Effective mass along ∇y from the ground state's density, in an orthorhombic lattice with space group Pmmm

In the infinite continuum, H = −∇² + (∇²√ρ)/√ρ has ground state √ρ, where

ρ = 1 − 0.3 C₁ − 0.2 C₂ − 0.25 C₃
C₁ = cos x
C₂ = cos x cos y
C₃ = cos x cos z

The coordinates are the phases of the reciprocal basis vectors, in which ∇² = ∂x² + 1.5∂y² + 2∂z². For small k along ∇y the lowest band is φ|k|². Bound φ = m/m*, which is also a mean-field condensate's superfluid fraction at this density.

Bounds are rounded outwards (lower ones down, upper ones up). Percentages come from the printed numbers.

For periodic u, the state √ρ exp(iκ(y + u)) has energy κ²J, where J = ⟨ρ|∇(y + u)|²⟩ is a mean over the cell. The best u is exact to order κ², so φ = min J/1.5. Term by term, 0.25 ≤ ρ ≤ 1.75, so φ ≥ 0.25. By Cauchy–Schwarz, any conserved current also gives a lower bound. A uniform one gives φ ≥ 1/⟨1/ρ⟩ ≥ 0.91, and straight streamlines (Leggett) the mean of each line's harmonic mean, φ ≥ 0.98. At fixed y, ρ averages to 1, so no u(y) improves on φ ≤ 1.

Any u has a residual r = ∇·ρ∇(y + u), and correcting it would lower J by exactly ⟨r (−∇·ρ∇)⁻¹ r⟩. Replacing ρ there by its extremes puts the minimum between J − R/0.25 and J − R/1.75, where R = ⟨r (−∇²)⁻¹ r⟩. These seven waves are needed, with −∇²f = tf:

wave | t | mean square
f₁ = cos x sin y | 2.5 | 1/4
f₂ = sin y | 1.5 | 1/2
f₃ = sin y cos z | 3.5 | 1/4
f₄ = cos 2x sin y | 5.5 | 1/4
f₅ = sin 2y | 6 | 1/2
f₆ = cos 2x sin y cos z | 7.5 | 1/8
f₇ = cos 2x sin 2y | 10 | 1/4

∇y·∇C₁ = 0, ∇y·∇C₂ = −1.5 f₁ and ∇y·∇C₃ = 0. So u = 0 has r = 0.3 f₁ and R = 0.3²×(1/4)/2.5 ≈ 0.009000, giving 0.9760 ≤ φ ≤ 0.9966, which gains nothing from below. Next vary u in f₁.

−∇·(C₁∇f₁) = (3/4) f₂ + (7/4) f₄
−∇·(C₂∇f₁) = (3/4) f₅ + (5/4) f₇
−∇·(C₃∇f₁) = (3/4) f₃ + (7/4) f₆

With coefficient c₁, J = 1.5 − 0.15 c₁ + 0.625 c₁². Near its minimum, u = 0.12 f₁ has J ≈ 1.49100 and
r = 0.027 f₂ + 0.0225 f₃ + 0.063 f₄ + 0.018 f₅ + 0.0525 f₆ + 0.03 f₇.
Then R ≈ 0.000555 (its largest parts being 44% from f₂, 33% from f₄ and 8.3% from f₆), so 0.9925 ≤ φ ≤ 0.9938. The best u has the symmetry of ∇y·∇ρ, and all such waves up to a cutoff give:

symmetrized waves in u | J/1.5 ≤ | φ ≥ | φ ≤ | width/(1 − φ) | time
2 with t ≤ 2.5 | 0.99384 | 0.99294 | 0.99371 | 12% | 1 ms
5 with t ≤ 5.5 | 0.99367 | 0.99334 | 0.99363 | 4.5% | 5 ms
11 with t ≤ 9.5 | 0.99361 | 0.99347 | 0.99359 | 1.9% | 1 ms
25 with t ≤ 17 | 0.9935644 | 0.9935573 | 0.9935634 | 0.095% | 1 ms
57 with t ≤ 30 | 0.99356207 | 0.99356164 | 0.99356201 | 0.0057% | 1 ms
127 with t ≤ 52.5 | 0.99356192 | 0.99356190 | 0.99356192 | 0.00031% | 7 ms

So 1.00647979 ≤ m*/m ≤ 1.00647982. Second order in ρ − 1 gives 1 − 0.009000/1.5, which is provably too high, by about 6.8% of 1 − φ. Along ∇x, φ lies in [0.94258, 0.94259], so that direction is heavier. Along ∇z, φ lies in [0.98875, 0.98876], so that direction is heavier.

Changing the modulation gives:

ρ | second order | certified φ
1 − 0.15 C₁ − 0.1 C₂ − 0.125 C₃ | 0.99850 | [0.99847, 0.99848]
1 − 0.2 C₂ − 0.25 C₃ | 0.99400 | [0.99390, 0.99391]
1 − 0.3 C₁ − 0.25 C₃ | 1 | 1
1 − 0.3 C₁ − 0.2 C₂ | 0.99400 | [0.99365, 0.99366]